Overlapping pair projectors on a tree of eight sites

Each site has d states, and Pᵢⱼ projects two sites on the pair state (i,j) = Σₖ|kk⟩/√d. Enclose the lowest eigenvalue E₀ of
  (a) H = −3P₁₂ − 3P₂₃ − 3P₃₄ − 4P₃₅ − 3P₄₆ − 2P₅₇ − 2P₅₈, with d = 3
  (b) H = −3P₁₂ − 3P₂₃ − 3P₃₄ − 2P₃₅ − 3P₄₆ − 3P₅₇ − 3P₅₈, with d = 3
  (c) H = −3P₁₂ − 2P₂₃ − 2P₃₄ − 2P₃₅ − 3P₄₆ − P₅₇ − P₅₈, with d = 4
  (d) H = −2P₁₂ − P₂₃ − P₃₄ − 2P₃₅ − 2P₄₆ − P₅₇ − P₅₈, with d = 3

Bounds, including intermediate ones, are rounded outwards (lower ones down, upper ones up). Percentages come from the rounded numbers as printed.

(a) Giving each term its own lowest eigenvalue, E₀ ≥ −20. Two projectors that share a site obey PP′P = P/d², so their ranges overlap by 1/d. Divide each bond's coupling into weights w for its two ends. Around one site, Σ wP is then at most the top eigenvalue of the Gram matrix with diagonal w and other entries √(ww′)/d. That matrix is diagonal plus rank one, so a number λ, no less than any w, is at least that eigenvalue if Σ w/(dλ − (d − 1)w) ≤ 1. Split −H into the left sides of
  3P₁₂ + 2P₂₃ ≤ 3.46, as 3/4.38 + 2/6.38 ≤ 0.9985
  P₂₃ + P₃₄ + (3/2)P₃₅ ≤ 2, as 1/4 + 1/4 + 1.5/3 = 1
  2P₃₄ + 3P₄₆ ≤ 3.46, as 2/6.38 + 3/4.38 ≤ 0.9985
  (5/2)P₃₅ + 2P₅₇ + 2P₅₈ ≤ 3.65, as 2.5/5.95 + 2/6.95 + 2/6.95 ≤ 0.9958
So E₀ ≥ −12.57.

For an upper bound, take 3a + b + c with a = (1,2)(3,5)(4,6)(7,8), b = (1,2)(3,7)(4,6)(5,8), c = (1,2)(3,8)(4,6)(5,7). Two such products, drawn together, form loops, and overlap by d^(loops − pairs). Pᵢⱼ multiplies that by 1 if i and j are an odd number of steps apart on a loop, by 1/d if an even number, and by 1/d² if on different loops. So
  ⟨a|H|a⟩ = −(10 + 10/9) = −100/9
  ⟨a|b⟩ = 1/3, ⟨a|H|b⟩ = −(1/3)(12 + 2/3 + 6/9) = −40/9
  ⟨a|c⟩ = 1/3, ⟨a|H|c⟩ = −(1/3)(12 + 2/3 + 6/9) = −40/9
  ⟨b|H|b⟩ = −(8 + 12/9) = −28/3
  ⟨b|c⟩ = 1/3, ⟨b|H|c⟩ = −(1/3)(10 + 4/3 + 6/9) = −4
  ⟨c|H|c⟩ = −(8 + 12/9) = −28/3
and ⟨H⟩ = [9·(−100/9) + 6·(−40/9) + 6·(−40/9) − 28/3 + 2·(−4) − 28/3]/[9 + 6·(1/3) + 6·(1/3) + 1 + 2·(1/3) + 1] = −540/47 ≤ −11.4893.

Hence −12.57 ≤ E₀ ≤ −11.4893, a gap of 12% of the trial energy's depth below the spectrum's mean (at −20/9). Numerically (uncertified) E₀ ≈ −11.9836, so the lower bound has 54% of the slack.

(b) Term by term, E₀ ≥ −20. Split −H into the left sides of
  3P₁₂ + 3P₂₃ ≤ 4, as 3/6 + 3/6 = 1
  3P₃₄ + 3P₄₆ ≤ 4, as 3/6 + 3/6 = 1
  2P₃₅ + 3P₅₇ + 3P₅₈ ≤ 4.53, as 2/9.59 + 3/7.59 + 3/7.59 ≤ 0.9991
So E₀ ≥ −12.53.

For an upper bound, take a + b + c with a = (1,2)(3,4)(5,7)(6,8), b = (1,2)(3,4)(5,8)(6,7), c = (1,2)(3,7)(4,6)(5,8). So
  ⟨a|H|a⟩ = −(9 + 11/9) = −92/9
  ⟨a|b⟩ = 1/3, ⟨a|H|b⟩ = −(1/3)(12 + 8/9) = −116/27
  ⟨a|c⟩ = 1/9, ⟨a|H|c⟩ = −(1/9)(15 + 2/3 + 3/9) = −16/9
  ⟨b|H|b⟩ = −(9 + 11/9) = −92/9
  ⟨b|c⟩ = 1/3, ⟨b|H|c⟩ = −(1/3)(12 + 8/9) = −116/27
  ⟨c|H|c⟩ = −(9 + 11/9) = −92/9
and ⟨H⟩ = [−92/9 + 2·(−116/27) + 2·(−16/9) − 92/9 + 2·(−116/27) − 92/9]/[1 + 2·(1/3) + 2·(1/9) + 1 + 2·(1/3) + 1] = −1388/123 ≤ −11.2845.

Hence −12.53 ≤ E₀ ≤ −11.2845, a gap of 14% of the trial energy's depth below the spectrum's mean (at −20/9). Numerically E₀ ≈ −12.1623, so the upper bound has 70% of the slack.

(c) Term by term, E₀ ≥ −14. Split −H into the left sides of
  3P₁₂ + 2P₂₃ ≤ 3.3, as 3/4.2 + 2/7.2 ≤ 0.9921
  2P₃₄ + 3P₄₆ ≤ 3.3, as 2/7.2 + 3/4.2 ≤ 0.9921
  2P₃₅ + P₅₇ + P₅₈ ≤ 2.25, as 2/3 + 1/6 + 1/6 = 1
So E₀ ≥ −8.85.

For an upper bound, take 4a + b with a = (1,2)(3,5)(4,6)(7,8), b = (1,2)(3,7)(4,6)(5,8). So
  ⟨a|H|a⟩ = −(8 + 6/16) = −67/8
  ⟨a|b⟩ = 1/4, ⟨a|H|b⟩ = −(1/4)(9 + 1/4 + 4/16) = −19/8
  ⟨b|H|b⟩ = −(7 + 7/16) = −119/16
and ⟨H⟩ = [16·(−67/8) + 8·(−19/8) − 119/16]/[16 + 8·(1/4) + 1] = −2567/304 ≤ −8.4440.

Hence −8.85 ≤ E₀ ≤ −8.4440, a gap of 5.4% of the trial energy's depth below the spectrum's mean (at −7/8).

(d) Term by term, E₀ ≥ −10. Split −H into the left sides of
  2P₁₂ + P₂₃ ≤ 2.19, as 2/2.57 + 1/4.57 ≤ 0.9971
  P₃₄ + 2P₄₆ ≤ 2.19, as 1/4.57 + 2/2.57 ≤ 0.9971
  2P₃₅ + P₅₇ + P₅₈ ≤ 2.42, as 2/3.26 + 1/5.26 + 1/5.26 ≤ 0.9938
So E₀ ≥ −34/5 = −6.8.

For an upper bound, take 3a + b + c with a = (1,2)(3,5)(4,6)(7,8), b = (1,2)(3,7)(4,6)(5,8), c = (1,2)(3,8)(4,6)(5,7). So
  ⟨a|H|a⟩ = −(6 + 4/9) = −58/9
  ⟨a|b⟩ = 1/3, ⟨a|H|b⟩ = −(1/3)(7 + 1/3 + 2/9) = −68/27
  ⟨a|c⟩ = 1/3, ⟨a|H|c⟩ = −(1/3)(7 + 1/3 + 2/9) = −68/27
  ⟨b|H|b⟩ = −(5 + 5/9) = −50/9
  ⟨b|c⟩ = 1/3, ⟨b|H|c⟩ = −(1/3)(6 + 2/3 + 2/9) = −62/27
  ⟨c|H|c⟩ = −(5 + 5/9) = −50/9
and ⟨H⟩ = [9·(−58/9) + 6·(−68/27) + 6·(−68/27) − 50/9 + 2·(−62/27) − 50/9]/[9 + 6·(1/3) + 6·(1/3) + 1 + 2·(1/3) + 1] = −2806/423 ≤ −6.6335.

Hence −6.8 ≤ E₀ ≤ −6.6335, a gap of 3.0% of the trial energy's depth below the spectrum's mean (at −10/9). Numerically E₀ ≈ −6.7071, so the lower bound has 56% of the slack.